Choosing N-representability conditions beyond P, Q and G: 10 electrons in 7 orbitals of the molecule CC(C)N=O

The molecule C₃H₇NO (SMILES CC(C)N=O, with its heavy atoms numbered from the left). Bond lengths in Å: C2–N 1.45; N–O 1.21. We keep 10 electrons in 7 localized RHF/6-31G orbitals, and freeze the other 30. Filled in the mean field: 1 = sp(O), 2 = σ(C2–N), 3 = sp(N), 4 = π(N–O), 5 = p(O). Empty: 6 = π*(N–O), 7 = σ*(C2–N).

H = Σ h_pq E_pq + ½ Σ (pq|rs)(E_pq E_rs − δ_qr E_ps), where E_pq = a_p†a_q + b_p†b_q, and a and b annihilate up and down electrons. Our bounds are for this finite model, defined by these rounded integrals, with h_pq = h_qp, (pq|rs) = (qp|rs) = (rs|pq) and all others zero. Repulsion integrals under 10 were replaced by their mean field. All energies are in millihartree.
h11 = −5448, h22 = −4733, h33 = −4580, h44 = −4984, h55 = −5154, h66 = −4753, h77 = −3466, h12 = 20, h13 = 16, h15 = 8, h17 = 17, h23 = −155, h24 = −1, h25 = 155, h27 = 698, h35 = −102, h37 = −51, h46 = 242, h57 = 154, h67 = 7
(11|11) = 872, (11|22) = 288, (11|33) = 298, (11|44) = 571, (11|55) = 750, (11|66) = 509, (11|77) = 278, (22|22) = 766, (22|33) = 522, (22|44) = 411, (22|55) = 325, (22|66) = 500, (22|77) = 670, (33|33) = 807, (33|44) = 442, (33|55) = 336, (33|66) = 552, (33|77) = 487, (44|44) = 566, (44|55) = 572, (44|66) = 556, (44|77) = 378, (55|55) = 796, (55|66) = 513, (55|77) = 311, (66|66) = 608, (66|77) = 458, (77|77) = 651
(14|14) = 72, (15|15) = 129, (16|16) = 59, (23|23) = 26, (24|24) = 18, (26|26) = 32, (27|27) = 170, (34|34) = 28, (36|36) = 58, (37|37) = 31, (45|45) = 24, (46|46) = 185, (56|56) = 16, (57|57) = 14, (67|67) = 21
(11|17) = −19, (11|23) = −10, (11|27) = −45, (11|37) = 15, (11|46) = −210, (11|57) = −66, (22|12) = −14, (22|15) = −14, (22|17) = 12, (22|23) = 19, (22|27) = −69, (22|37) = −40, (22|46) = 128, (22|57) = 33, (33|15) = 10, (33|23) = 26, (33|25) = −12, (33|27) = −145, (33|37) = 18, (33|46) = 155, (33|57) = 15, (44|25) = −13, (44|27) = −88, (44|37) = 13, (44|46) = −63, (44|57) = −27, (55|17) = −11, (55|23) = −14, (55|25) = −14, (55|27) = −52, (55|37) = 19, (55|46) = −173, (55|57) = −64, (66|23) = 14, (66|25) = −12, (66|27) = −125, (66|46) = 26, (66|57) = −14, (77|25) = 10, (77|27) = −15, (77|37) = −33, (77|46) = 107, (77|57) = 35
(14|16) = −64, (15|17) = −20, (16|36) = −11, (23|27) = −17, (23|37) = −21, (23|46) = 16, (24|26) = 23, (24|34) = 12, (24|36) = 18, (24|47) = −11, (24|67) = −18, (25|27) = 17, (26|34) = 16, (26|36) = 25, (26|47) = −15, (26|67) = −24, (27|37) = −14, (27|46) = −50, (27|57) = 11, (34|36) = 40, (34|67) = −10, (36|67) = −16, (45|56) = −19, (46|57) = 34, (47|67) = 12

How cheaply can we bound the energy E of the lowest singlet to within 0.3? The variational 2-RDM (two-electron reduced density matrix) lower bound, or bootstrap, is a semidefinite program. Its unknowns are the one- and two-body moments (expectation values), and it minimizes ⟨H⟩ under conditions that the true state meets. The moments that it finds, the minimizer, need not be those of any state. They can be taken real, and averaged over spin rotations. We start with the sum rules ⟨N⟩ = 10, ⟨E_pq N⟩ = 10⟨E_pq⟩ and ⟨S²⟩ = 0, and with ⟨O†O⟩ ≥ 0 for every O that removes two electrons (the P condition), adds two (Q) or moves one (G). At each step we try further conditions, going on to larger ones, up to a limit, if none gains much. We shortlist them by their results, and from that list keep the cheapest that meets the target, or else the cheapest that gains at least three quarters as much as the best.

For orbital 1, say, α1 = a1†a1, β1 = b1†b1, α1′ = 1 − α1, n1 = E11, m1 = 2 − n1, S1 is its spin, and z1, s1 and d1 project on zero, single and double occupation. A configuration lists the number of electrons in each orbital. The upper bound comes from a trial state, here the lowest singlet eigenvector, at −28594.912. Its main configurations, with their weights rounded down, are 2222200 93.3%, 2220220 4.6%, 2022202 0.69%, 2202220 0.24%, 2221210 0.23%, 2121211 0.22%. Numbers are computed in floating point unless they are called proved. Proved bounds are rounded outwards. Unproved energies and gains can be off by 1 in their last digit, as we round them so that they add up. Working uses the printed numbers, an expectation value given without working uses the unrounded moments, and a 0 may be a small number rounded.

Step 1. P, Q and G give −28598.628, which leaves a gap of 3.716. We show a few of the moments, rounded, in units of 10⁻⁴. We mostly pick ones that differ a lot from the trial state's, or that a test below depends on.
moment | meaning | trial state | minimizer
m5 | holes in p(O) | 32 | 69
m2n6 | holes in σ(C2–N) times electrons in π*(N–O) | 54 | 178
m2n7 | holes in σ(C2–N) times electrons in σ*(C2–N) | 343 | 419
n6n7 | electrons in π*(N–O) times electrons in σ*(C2–N) | 65 | 229
E32² | a pair from σ(C2–N) to sp(N) | 44 | 74
E72² | a pair from σ(C2–N) to σ*(C2–N) | −1707 | −1857
E62E74 | electrons from σ(C2–N) to π*(N–O) and from π(N–O) to σ*(C2–N) | 223 | 618
Against the trial state, the minimizer changes the terms of H that move no electrons by +5.22. Among the others, it saves most on moving a pair from σ(C2–N) to σ*(C2–N) (−2.55), then two electrons from σ(C2–N) and π(N–O) to π*(N–O) and σ*(C2–N) (−1.47).
With K = n6 + n7 electrons excited, ⟨K(K − 1)⟩/⟨K⟩ would be 1 for double excitations alone. It is 1.02 in the trial state and 1.23 in the minimizer, whose excitations come in larger bunches.

To find the numbered tests, we scan thousands of simple inequalities at the minimizer, and pick a few that it breaks, favouring short ones with a large estimated gain.

Erdahl's T1 condition is ⟨O†O + OO†⟩ ≥ 0 for any sum O of products of three annihilators. The three-body terms cancel.
(1) This tests the amplitude for moving a pair from σ(C2–N) to sp(N) with the T1 operators u = a2b2a7, v = a2a5b7 and w = a3b3a7, writing (u,v) for ⟨u†v + vu†⟩.
(u,u) = ⟨α2β2α7 + α2′β2′α7′⟩ = ⟨½ n7 + z2 − ½ m2n7⟩ = ½(252) + 93 − ½(419) = 9.5
(v,v) = ⟨α2α5β7 + α2′α5′β7′⟩ = ⟨½ n7 + ¼ m2m5 − ¼ m2n7 − ¼ m5n7 + ⅓ S2·S5 − ⅓ S2·S7 − ⅓ S5·S7⟩ = ½(252) + ¼(24) − ¼(419) − ¼(58) + ⅓(−6) − ⅓(−4) − ⅓(−12) ≈ 16.1
(w,w) = ⟨α3β3α7 + α3′β3′α7′⟩ = ⟨½ n7 + z3 − ½ m3n7⟩ = ½(252) + 35 − ½(87) = 117.5
(u,v) = ⟨−a5†b7†b2a7⟩ = ⟨−⅙ E52n7 − ⅓ E72E57⟩ = −⅙(−52) − ⅓(3) ≈ 7.7
(u,w) = ⟨a3†b3†b2a2⟩ = ⟨½ E32²⟩ = ½(74) = 37
(v,w) = 0
For O = 3u − v − w, (O,O) = 9(9.5) + 16.1 + 117.5 − 6(7.7) − 6(37) + 2(0) ≈ −49, which is impossible. The trial state gives 105.

T2 is like T1, but for products of a creator followed by two annihilators. T2′ extends T2 by letting each of its two squares add its own single annihilators, on any of the same orbitals, to O. Braces limit O to some orbitals. Three sets in braces give the orbitals for each of O's three factors. Doublet or quartet limits O to that spin.
A condition's cost is its number of Lagrange multipliers: one for an equation or inequality, and r(r + 1)/2 for each spin block with r rows, which makes 3724 for P, Q and G. Its least eigenvalue is that of its matrix at the current minimizer, in the moments' units, with a row for each distinct product of operators. Its gain is the rise in the bound when we add it and solve again.
To search for good orbitals for a type of condition, we estimate the gains of many choices, solve with up to three of the most promising, and list the best. Other candidates may just take the orbitals of a numbered test. In all we solve with 13 conditions, and list 6.
condition | cost | least eigenvalue | gain
(1) with any coefficients | 6 | −4.5 | 0.050
T2′ on {4,6}†{2,7}{2,7} | 139 | −21 | 0.525
quartet T1 on {1,2,3,4,5,6} | 210 | 17 | 0.000
quartet T2 on {2,4,6,7} | 300 | −21 | 0.736
T2 on {2,5,7}†{2,7}{4,6} | 378 | −26 | 0.864
doublet T1 on {2,7}{4,6,7}{2,3,5,7} | 528 | −25 | 0.632
We keep quartet T2 on {2,4,6,7}, and the gap falls to 2.980.

Step 2. The unit is now 10⁻⁵.
moment | meaning | trial state | minimizer
z2 | σ(C2–N) empty | 756 | 823
m2n6 | holes in σ(C2–N) times electrons in π*(N–O) | 540 | 1983
m2n7 | holes in σ(C2–N) times electrons in σ*(C2–N) | 3428 | 3960
n6n7 | electrons in π*(N–O) times electrons in σ*(C2–N) | 650 | 2484
E64E75 | electrons from π(N–O) to π*(N–O) and from p(O) to σ*(C2–N) | −7325 | −9522
⟨K(K − 1)⟩/⟨K⟩ is 1.24, against 1.02 in the trial state.

(2) X = n7 − m2, the electrons in σ(C2–N) and σ*(C2–N) less 2, takes integer values, so X² ≥ X.
⟨X⟩ = ⟨n7 − m2⟩ = 2464 − 2075 = 389
⟨X²⟩ = ⟨m2 + n7 + 2 z2 + 2 d7 − 2 m2n7⟩ = 2075 + 2464 + 2(823) + 2(1020) − 2(3960) = 305
⟨½X(X − 1)⟩ = ½(305) − ½(389) = −42, which is impossible. The trial state gives 108. Mixing in 42/150 ≈ 28% of the trial state would repair it, so alone it can close at most that much of the gap.

(3) This tests the amplitude for moving a pair from σ(C2–N) to sp(N) with the T1 operators u = a2b2a7, v = b2a5a7 and w = a3b3a7.
(u,u) = ⟨α2β2α7 + α2′β2′α7′⟩ = ⟨½ n7 + z2 − ½ m2n7⟩ = 75
(v,v) = ⟨β2α5α7 + β2′α5′α7′⟩ = ⟨½ n7 + ¼ m2m5 − ¼ m2n7 − ¼ m5n7 − ⅓ S2·S5 − ⅓ S2·S7 + ⅓ S5·S7⟩ = 154
(w,w) = ⟨α3β3α7 + α3′β3′α7′⟩ = ⟨½ n7 + z3 − ½ m3n7⟩ = 1053
(u,v) = ⟨a5†a2β2′ − a5†a2α7⟩ = ⟨½ E52m2 − ⅙ E52n7 + ⅙ E72E57⟩ = −85
(u,w) = ⟨a3†b3†b2a2⟩ = ⟨½ E32²⟩ = 310
(v,w) = ⟨−a5†b2†b3a3⟩ = ⟨−½ E23E53⟩ = −17
For O = 4u + 2v − w, (O,O) = 16(75) + 4(154) + 1053 + 16(−85) − 8(310) − 4(−17) = −903, which is impossible. The trial state gives 1860. So alone it can close at most 903/2763 ≈ 33% of the gap.

We can ask that a few orbitals have a positive reduced density matrix, with only the electron numbers and spins that the other orbitals can complete. Its higher moments are new unknowns, shared with any other condition on those orbitals. A triangle inequality says that the probabilities of an occupation pattern on three spin orbitals and of its opposite have a nonnegative sum. A density matrix has a row for each allowed state. Higher moments are chosen to make the least eigenvalue as large as possible, even where kept conditions share them.
We solve with 17 conditions, and list 11.
condition | cost | least eigenvalue | gain
(3) alone | 1 | – | 0.037
(2) alone | 1 | – | 0.018
(3) with any coefficients | 6 | −44 | 0.040
(2) for every choice of orbitals | 21 | – | 0.018
doublet T2 on {4,6}†{2,5,7}{2,5,7} | 171 | −151 | 0.480
T2 on {4,6}†{2,5,7}{2,5,7} | 192 | −151 | 0.482
density matrices of {2,3,6}, {2,3,7} and {2,5,7} | 273 | −22 | 0.973
T2 on {2,5,7}†{2,7}{4,6} | 378 | −119 | 0.314
T2′ on {4,6}†{2,5,7}{2,5,7} | 427 | −151 | 0.484
doublet T1 on {2,7}{2,3,4,5}{3,4,5,7} | 528 | −128 | 0.578
all triangle inequalities | 728 | 0.40 | 0.000
We keep the density matrices of {2,3,6}, {2,3,7} and {2,5,7}, and the gap falls to 2.007.

Step 3. The unit is now 10⁻⁴.
moment | meaning | trial state | minimizer
m5 | holes in p(O) | 32 | 60
m2n6 | holes in σ(C2–N) times electrons in π*(N–O) | 54 | 149
n6n7 | electrons in π*(N–O) times electrons in σ*(C2–N) | 65 | 189
E62E74 | electrons from σ(C2–N) to π*(N–O) and from π(N–O) to σ*(C2–N) | 223 | 465
E64E75 | electrons from π(N–O) to π*(N–O) and from p(O) to σ*(C2–N) | −733 | −863
⟨K(K − 1)⟩/⟨K⟩ is 1.18, against 1.02 in the trial state.

We solve with 21 conditions, and list 9.
condition | cost | least eigenvalue | gain
doublet T2 on {2,4,5}†{6}{3,4,6} | 120 | −9.7 | 0.063
T2 on {2,3,5,7}†{4,6}{4,6} | 146 | −9.6 | 0.065
T2′ on {2,3,5}†{6}{4,6} | 196 | −8.5 | 0.046
quartet T1 on {1,2,3,4,5,6} | 210 | 18 | 0.000
doublet T1 on {2,3,5,7} | 210 | −5.4 | 0.098
T2′ on {1,2,3} | 606 | −1.6 | 0.006
quartet T1 | 630 | 1.9 | 0.000
T1 on {2,3,5,6,7} | 875 | −6.4 | 0.138
quartet T2 on {2,4,5,6,7} | 1275 | −11 | 0.489
We keep quartet T2 on {2,4,5,6,7}, and the gap falls to 1.518.

Step 4. The unit is now 10⁻⁵.
moment | meaning | trial state | minimizer
m2n6 | holes in σ(C2–N) times electrons in π*(N–O) | 540 | 1238
n6n7 | electrons in π*(N–O) times electrons in σ*(C2–N) | 650 | 1711
S1·S2 | spin correlation of sp(O) and σ(C2–N) | −1 | 20
S1·S7 | spin correlation of sp(O) and σ*(C2–N) | 0 | −23
E62E63 | electrons from σ(C2–N) to π*(N–O) and from sp(N) to π*(N–O) | −1467 | −3011
Against the trial state, the minimizer changes the terms of H that move no electrons by +2.96. Among the others, it saves most on moving two electrons from σ(C2–N) and sp(N) to π*(N–O) (−0.77), then two electrons from σ(C2–N) and π(N–O) to π*(N–O) and σ*(C2–N) (−0.76), then a pair from σ(C2–N) to σ*(C2–N) (−0.62).

(4) The spin of σ(C2–N) can couple to sp(O) only while that holds one electron, and S1·S2 is −¾ in a singlet and ¼ in a triplet. So S1·S2 ≤ ¼ s1.
⟨¼ s1 − S1·S2⟩ = ¼(27) − 20 = −13.25, which is impossible. The trial state gives 6.1.

(5) The spin of sp(O) can't pair fully with sp(N) and σ*(C2–N) at once. They have spin j ≤ 1, and its product with a spin ½ is at least −(j + 1)/2. So S1·(S3 + S7) ≥ −s1.
⟨s1 + S1·S3 + S1·S7⟩ = 27 + (−15) + (−23) = −11, which is impossible. The trial state gives 6.2. So alone it can close at most 11/17.2 ≈ 64% of the gap.

We solve with 17 conditions, and list 12. From a long list like this one we also drop some at random, but never the best of all.
condition | cost | least eigenvalue | gain
(5) alone | 1 | – | 0.015
(4) for every choice of orbitals | 42 | – | 0.020
density matrix of {1,3,7} | 91 | −1.1 | 0.028
density matrices of {1,2,3}, {1,2,5} and {1,2,7} | 273 | −3.2 | 0.060
doublet T2 on {4,6}†{4,6}{2,3,5,7} | 528 | −60 | 0.034
density matrices of {2,3,4,7} and {2,3,6,7} | 1014 | −7.4 | 0.457
quartet T2 on {2,3,4,6,7} | 1275 | −88 | 0.247
T1 on {2,3,4,5,6,7} | 2695 | −65 | 0.142
T2 on {2,3,4,6}†{2,6,7}{2,3,4,7} | 3906 | −74 | 0.135
T1 on {2,3,6,7}{2,3,4,6,7}{1,3,4,5,6,7} | 4381 | −45 | 0.034
all of T1 | 6958 | −84 | 0.192
quartet T2 on {1,2,3,5,6,7}†{1,3,4,5,6,7}{2,3,4,5,6,7} | 8001 | −97 | 0.721
We keep quartet T2 on {1,2,3,5,6,7}†{1,3,4,5,6,7}{2,3,4,5,6,7}, and the gap falls to 0.797.

Step 5. The unit is now 10⁻⁴.
moment | meaning | trial state | minimizer
m5 | holes in p(O) | 32 | 47
m2n6 | holes in σ(C2–N) times electrons in π*(N–O) | 54 | 102
n6n7 | electrons in π*(N–O) times electrons in σ*(C2–N) | 65 | 126
E72² | a pair from σ(C2–N) to σ*(C2–N) | −1707 | −1728
E72E64 | electrons from σ(C2–N) to σ*(C2–N) and from π(N–O) to π*(N–O) | 669 | 704

We solve with 8 conditions, and list 6.
condition | cost | least eigenvalue | gain
density matrices of {2,3,4,7} and {2,3,6,7} | 1014 | −0.25 | 0.187
T2′ on {2,3,4,5,6}†{4,6}{2,6,7} | 2603 | −5.7 | 0.117
doublet T2 on {2,4,5,6,7}†{2,4,6,7}{2,4,6,7} | 3240 | −2.1 | 0.030
doublet T1 | 6328 | −4.4 | 0.106
all of T1 | 6958 | −4.4 | 0.106
T2 on {2,3,4,5,6,7}†{2,3,4,5,6}{2,3,4,6,7} | 25005 | −9.4 | 0.501
We keep T2 on {2,3,4,5,6,7}†{2,3,4,5,6}{2,3,4,6,7}, and the gap falls to 0.296.

These five additions cost 34854, and meet the target. Leaving out each addition in turn would lose 0.000, 0.013, 0.000, 0.090 and 0.501. So quartet T2 on {2,4,5,6,7}, the costliest that the target can spare, could now be dropped, which would save 1275 and leave a gap of 0.296. For comparison, P, Q and G would leave 2.314 with all of T1 at a cost of 6958, or 0.039 with all of T2′ at a cost of 74781.

For the conditions that we kept, the Lagrange multipliers write H as a constant plus terms with nonnegative expectation values (a sum-of-squares certificate, too long to print). Rounding them and the trial state, checking in exact arithmetic and rounding the result outwards proves −28595.209 ≤ E ≤ −28594.912.
Evaluating the certificate in the trial state shows where the remaining gap is, rounded so as to add up: 0.028 in P, 0.033 in Q, 0.039 in G, 0.028 in the density matrices of {2,3,6}, {2,3,7} and {2,5,7}, 0.032 in quartet T2 on {1,2,3,5,6,7}†{1,3,4,5,6,7}{2,3,4,5,6,7} and 0.136 in T2 on {2,3,4,5,6,7}†{2,3,4,5,6}{2,3,4,6,7}. The other conditions have under 0.001 each.